The spin of five strongly repelling electrons on a seven-site cluster with 14 bonds

The seven sites have one orbital each, and the 14 bonds are 1–2–…–7, 2–4, 2–6, 2–7, 3–6, 3–7, 4–6, 4–7 and 5–7. The Hamiltonian is H = −t Σ hᵢⱼ + U Σ nᵢ↑nᵢ↓, where hᵢⱼ = Σσ (c†ᵢσ cⱼσ + h.c.) hops along a bond. Here t = −1, so energies are in units of |t|.

This finite Hubbard model holds five electrons, and E(S) is its lowest energy with total spin S. Which spin does the ground state have at large U, and from which U on can that be proved?

Each U that suffices for the proof is rounded up, as are bounds marked ≤, and any U up to which a trial state wins is rounded down. Ratios and percentages come from the printed numbers.

The one-electron levels are −1.9165, −1.3351, −1 (twice), 0, 0.7880 and 4.4636. The fully polarized state fills the lowest five, for an energy of −5.2516 at any U. Let T be the hopping, P project on states with no doubly occupied site, and Q = 1 − P. At U = ∞ only PTP is left.

S | multiplets in P | in Q | lowest of T | lowest of PTP
1/2 | 105 | 385 | −7.5032 | −4.6407
3/2 | 84 | 140 | −7.1681 | −5.0918
5/2 | 21 | 0 | −5.2516 | −5.2516

The sextet wins at U = ∞, and since that state feels no repulsion, its energy E* ≈ −5.2516 is an upper bound at every U. For another spin, let γ be the height of PTP above E*, and κ the depth of T below E*, so that Q(H − E*)Q ≥ U − κ. With B = QTP, the Schur complement shows that this spin lies above E* once U > κ + ‖B(PTP − E*)⁻¹B†‖, and more crudely once U > κ + ‖B‖²/γ. For S = 3/2 the crude value is about 1.9165 + 20.246/0.1598. Keeping all of QHQ gives the exact U at which the spin passes E*. Each value is rounded up and verified (0.2 s in all), and covers every larger U.

S | κ | γ | ‖B‖² | U that suffices: crude | with the resolvent | with all of QHQ
1/2 | 2.2516 | 0.6109 | 24.707 | 42.7 | 13.1 | 7.84
3/2 | 1.9165 | 0.1598 | 20.246 | 129 | 21.2 | 17.1

So the ground state is a sextet for every U ≥ 17.1. The crude test asks for 7.5 times that, and the resolvent for 1.24 times. Trial states show where full polarization fails. Moving the top electron to the lowest orbital with its spin reversed gains 1.9165, and costs U times the double occupancy Σ⟨nᵢ↑⟩⟨nᵢ↓⟩ = 0.2402×0.0783 + 0.5763×0.2877 + 0.4940×0.0534 + 3×0.7867×0.1065 + 0.3293×0.2610 ≈ 0.548. A Gutzwiller factor g on the doubly occupied amplitudes trades one for the other.

g | ⟨T⟩ − E* ≤ | double occupancy ≤ | beats E* for U <
1 | −1.9165 | 0.54837 | 3.49
0.7 | −1.7418 | 0.37303 | 4.66
0.5 | −1.3227 | 0.23287 | 5.67
0.3 | −0.5489 | 0.09852 | 5.57
0.2 | −0.0268 | 0.04632 | 0.57
0.1 | 0.5613 | 0.01200 | never

The best state with one reversed spin beats E* up to U = 17. The threshold for full polarization therefore lies between 17 and 17.1. The table's best Gutzwiller state gets to 33% of the latter. Uncertified values of E(S) − E*, for the spins that depend on U, are:

U | S = 1/2 | S = 3/2
0.5 | −1.837 | −1.656
1 | −1.494 | −1.425
2 | −1.010 | −1.045
5 | −0.310 | −0.422
10 | 0.134 | −0.119
20 | 0.382 | 0.024
50 | 0.523 | 0.106

Other electron numbers N < 7 go the same way. Near ties at U = ∞ are left undecided.

N | E* | other S | κ | γ | ‖B‖² | U with the resolvent | with all of QHQ
2 | −3.3358 (S = 0) | 1 | −0.0842 | 0.0842 | 0.00 | 0 | 0
3 | −4.2516 (S = 3/2) | 1/2 | 0.9165 | 0.0395 | 20.25 | 26.3 | 22.2
4 | −5.2516 (S = 2) | 0 | 1.2516 | 0.4253 | 24.00 | 9.51 | 5.07
4 | the same | 1 | 0.9165 | 0.2658 | 20.86 | 11.1 | 7.03
6 | −4.464 (S = 2 or 3, within 0.01) | – | – | – | – | – | –